Order of two Bloch levels at M in a hexagonal lattice with space group P31c

A particle in the infinite continuum has H = −∇² + V, with

V = 0.3 C₁ − 0.4 C₂ − 0.2 C₃
C₁ = [sin x − sin y − sin(x − y)] cos z
C₂ = [cos x + cos y + cos(x − y)] sin 2z
C₃ = sin(2x − y) − sin(x − 2y) − sin(x + y)

The coordinates are the phases bᵢ·r of the cell's reciprocal basis, so ∇² = ∂x² + ∂x∂y + ∂y² + 0.25∂z², with energies in units of ħ²b₁²/2m. Reciprocal vectors G = (h, j, l) have integer entries, and |G|² = h² + hj + j² + 0.25l².

At Bloch vector k = (1/2, 0, 0), sector A is even under (x, y, z) → (−x, −x + y, z + π). Sector B is odd under (−x, −x + y, z + π). Bound their lowest levels, E_A and E_B, and Δ = E_B − E_A.

Bounds are rounded outwards (lower ones down, upper ones up), and each term in a sum's upper bound is rounded up. Percentages and bounds on Δ come from the printed numbers.

Term by term V ≥ −(0.3×3 + 0.4×3 + 0.2×3) = −2.7, and subdividing the cell proves V ≥ v = −1.21.

Sector A has symmetrized waves of kinetic energy 0.25, 0.5, 0.5, …, of which 14 are needed.

function | kinetic energy t | mean square
f₁ = cos(x/2) | 0.25 | 1/2
f₂ = sin(x/2) cos z | 0.5 | 1/4
f₃ = cos(x/2) sin 2z | 1.25 | 1/4
f₄ = sin(3x/2 − y) − sin(x/2 + y) | 1.75 | 1
f₅ = sin(x/2 − y + 2z) | 1.75 | 1/2
f₆ = sin(x/2 − y − 2z) | 1.75 | 1/2
f₇ = sin(3x/2 − y + z) + sin(x/2 + y − z) | 2 | 1
f₈ = sin(3x/2 − y − z) + sin(x/2 + y + z) | 2 | 1
f₉ = sin(3x/2) cos z | 2.5 | 1/4
f₁₀ = sin(3x/2 − y + 2z) − sin(x/2 + y − 2z) | 2.75 | 1
f₁₁ = sin(3x/2 − y − 2z) − sin(x/2 + y + 2z) | 2.75 | 1
f₁₂ = cos(3x/2) sin 2z | 3.25 | 1/4
f₁₃ = sin(3x/2 − 2y) + sin(x/2 − 2y) | 3.25 | 1
f₁₄ = sin(5x/2 − y) − sin(3x/2 + y) | 4.75 | 1

C₁f₁ = (1/2) f₂ − (1/4) f₇ − (1/4) f₈ + (1/2) f₉
C₂f₁ = (1/2) f₃ + (1/2) f₅ − (1/2) f₆ + (1/4) f₁₀ − (1/4) f₁₁ + (1/2) f₁₂
C₃f₁ = (1/2) f₄ − (1/2) f₁₃ + (1/2) f₁₄
Vf₁ = 0.15 f₂ − 0.2 f₃ − 0.1 f₄ − 0.2 f₅ + 0.2 f₆ − 0.075 f₇ − 0.075 f₈ + 0.15 f₉ − 0.1 f₁₀ + 0.1 f₁₁ − 0.2 f₁₂ + 0.1 f₁₃ − 0.1 f₁₄

So f₁ has energy θ = 0.25, and squared couplings (after normalization) w₂ = 0.15²/2 = 0.01125, w₃ = 0.2²/2 = 0.02, w₄ = 0.1²×2 = 0.02, w₅ = 0.2² = 0.04, w₆ = 0.2² = 0.04, w₇ = 0.075²×2 = 0.01125, w₈ = 0.075²×2 = 0.01125, w₉ = 0.15²/2 = 0.01125, w₁₀ = 0.1²×2 = 0.02, w₁₁ = 0.1²×2 = 0.02, w₁₂ = 0.2²/2 = 0.02, w₁₃ = 0.1²×2 = 0.02 and w₁₄ = 0.1²×2 = 0.02. Orthogonal to f₁, H ≥ t + v ≥ 0.5 − 1.21 = −0.71. By the Schur complement, any E below −0.71 with Σ w/(t + v − E) ≤ θ − E is a lower bound. At E = −0.73 the sum is 0.01125/0.02 + 0.02/0.77 + 0.1/1.27 + 0.0225/1.52 + 0.01125/2.02 + 0.04/2.27 + 0.04/2.77 + 0.02/4.27 ≤ 0.563 + 0.026 + 0.079 + 0.015 + 0.006 + 0.018 + 0.015 + 0.005 = 0.727, and θ − E = 0.98, so E_A ≥ −0.73. Temple's inequality gives nothing from f₁, since −0.71, the bound on the sector's second level, doesn't exceed θ. V averages 0 in f₂, so f₁ + u f₂ has energy (0.25 + 0.15 u + 0.25 u²)/(1 + 0.5 u²), and u = −0.52 gives E_A ≤ 0.22.

Sector B starts at t = 0.25, 0.5, 0.5, …, of which 14 are needed.

function | t | mean square
g₁ = sin(x/2) | 0.25 | 1/2
g₂ = cos(x/2) cos z | 0.5 | 1/4
g₃ = cos(x/2 − y + z) | 1 | 1/2
g₄ = cos(x/2 − y − z) | 1 | 1/2
g₅ = sin(x/2) sin 2z | 1.25 | 1/4
g₆ = cos(3x/2 − y) − cos(x/2 + y) | 1.75 | 1
g₇ = cos(3x/2 − y + z) + cos(x/2 + y − z) | 2 | 1
g₈ = cos(3x/2 − y − z) + cos(x/2 + y + z) | 2 | 1
g₉ = cos(3x/2) cos z | 2.5 | 1/4
g₁₀ = cos(3x/2 − y + 2z) − cos(x/2 + y − 2z) | 2.75 | 1
g₁₁ = cos(3x/2 − y − 2z) − cos(x/2 + y + 2z) | 2.75 | 1
g₁₂ = sin(3x/2) sin 2z | 3.25 | 1/4
g₁₃ = cos(3x/2 − 2y) − cos(x/2 − 2y) | 3.25 | 1
g₁₄ = cos(5x/2 − y) − cos(3x/2 + y) | 4.75 | 1

C₁g₁ = (1/2) g₂ − (1/2) g₃ − (1/2) g₄ + (1/4) g₇ + (1/4) g₈ − (1/2) g₉
C₂g₁ = −(1/2) g₅ − (1/4) g₁₀ + (1/4) g₁₁ + (1/2) g₁₂
C₃g₁ = (1/2) g₆ + (1/2) g₁₃ − (1/2) g₁₄
Vg₁ = 0.15 g₂ − 0.15 g₃ − 0.15 g₄ + 0.2 g₅ − 0.1 g₆ + 0.075 g₇ + 0.075 g₈ − 0.15 g₉ + 0.1 g₁₀ − 0.1 g₁₁ − 0.2 g₁₂ − 0.1 g₁₃ + 0.1 g₁₄

Here θ = 0.25, and w₂ = 0.15²/2 = 0.01125, w₃ = 0.15² = 0.0225, w₄ = 0.15² = 0.0225, w₅ = 0.2²/2 = 0.02, w₆ = 0.1²×2 = 0.02, w₇ = 0.075²×2 = 0.01125, w₈ = 0.075²×2 = 0.01125, w₉ = 0.15²/2 = 0.01125, w₁₀ = 0.1²×2 = 0.02, w₁₁ = 0.1²×2 = 0.02, w₁₂ = 0.2²/2 = 0.02, w₁₃ = 0.1²×2 = 0.02 and w₁₄ = 0.1²×2 = 0.02. E must stay below 0.5 − 1.21 = −0.71. At E = −0.73 the sum is 0.01125/0.02 + 0.045/0.52 + 0.02/0.77 + 0.02/1.27 + 0.0225/1.52 + 0.01125/2.02 + 0.04/2.27 + 0.04/2.77 + 0.02/4.27 ≤ 0.563 + 0.087 + 0.026 + 0.016 + 0.015 + 0.006 + 0.018 + 0.015 + 0.005 = 0.751, and θ − E = 0.98, so E_B ≥ −0.73. Temple fails, as −0.71 ≤ θ. V averages 0 in g₂, so g₁ + u g₂ has energy (0.25 + 0.15 u + 0.25 u²)/(1 + 0.5 u²), and u = −0.52 gives E_B ≤ 0.22.

So far −0.95 ≤ Δ ≤ 0.95, which leaves the order open. Now let P project on a sector's n functions of least kinetic energy, listed above or not. Ritz's upper bound ignores the rest. Schur's lower bound keeps the couplings to them, but lowers V to −1.21 among them. Aronszajn's lowers W = V + 1.21 ≥ 0 to WP(PWP)⁻¹PW, and also bounds the second level, which Temple's inequality needs.

sector | n | Ritz (upper) | Schur | Aronszajn | Temple | (upper − best lower)/splitting | time
A | 1 | 0.25 | −0.73 | −0.72 | no bound | 2.1×10⁴% | 5 ms
A | 3 | 0.21 | −0.52 | −0.48 | no bound | 1.5×10⁴% | 5 ms
A | 7 | 0.19 | −0.08 | −0.03 | no bound | 4719% | 6 ms
A | 17 | 0.102 | 0.045 | 0.050 | −0.886 | 1115% | 8 ms
A | 38 | 0.0745 | 0.0653 | 0.0657 | −0.1332 | 189% | 14 ms
A | 85 | 0.06804 | 0.06749 | 0.06750 | 0.04690 | 12% | 30 ms
A | 195 | 0.0675791 | 0.0675721 | 0.0675722 | 0.0671043 | 0.15% | 0.1 s
B | 1 | 0.25 | −0.73 | −0.72 | no bound | 2.1×10⁴% | 4 ms
B | 3 | 0.21 | −0.37 | −0.29 | no bound | 1.1×10⁴% | 5 ms
B | 7 | 0.16 | −0.14 | −0.09 | no bound | 5362% | 5 ms
B | 16 | 0.107 | 0.036 | 0.043 | −0.991 | 1373% | 7 ms
B | 36 | 0.0701 | 0.0606 | 0.0609 | −0.1249 | 197% | 12 ms
B | 83 | 0.06333 | 0.06284 | 0.06285 | 0.04614 | 10% | 45 ms
B | 183 | 0.0629176 | 0.0629093 | 0.0629094 | 0.0624118 | 0.18% | 0.1 s

Hence −0.0046697 ≤ Δ ≤ −0.0046546, and B is lower. The table's percentages take the splitting as 0.00466215. Among all the levels at this k (uncertified), E_A is band 2 and E_B is band 1.

First-order perturbation theory gives Δ = 0, missing the splitting. Second order gives 0.25 − 0.01125/0.25 − 0.02/1 − 0.1/1.5 − 0.0225/1.75 − 0.01125/2.25 − 0.04/2.5 − 0.04/3 − 0.02/4.5 ≈ 0.06670 for A, which is provably too low, by about 19% of |Δ|. For B it gives 0.25 − 0.01125/0.25 − 0.045/0.75 − 0.02/1 − 0.02/1.5 − 0.0225/1.75 − 0.01125/2.25 − 0.04/2.5 − 0.04/3 − 0.02/4.5 ≈ 0.06003, which is provably too low, by about 62% of |Δ|.

Against E_A ≈ 0.068, at n = 7 the Ritz value, 0.187, is 0.119 too high and the Schur bound, −0.073, is 0.141 too low. The omitted part of the state has mean kinetic energy 2.0 and mean potential −0.2 (uncertified), where the bound assumes −1.21. Giving every omitted function the least of their kinetic energies, 1.75, makes the Schur bound −0.157, which multiplies its error by 1.6. Using the floor −2.7 instead makes the Schur bound −1.055, which multiplies its error by 8.0.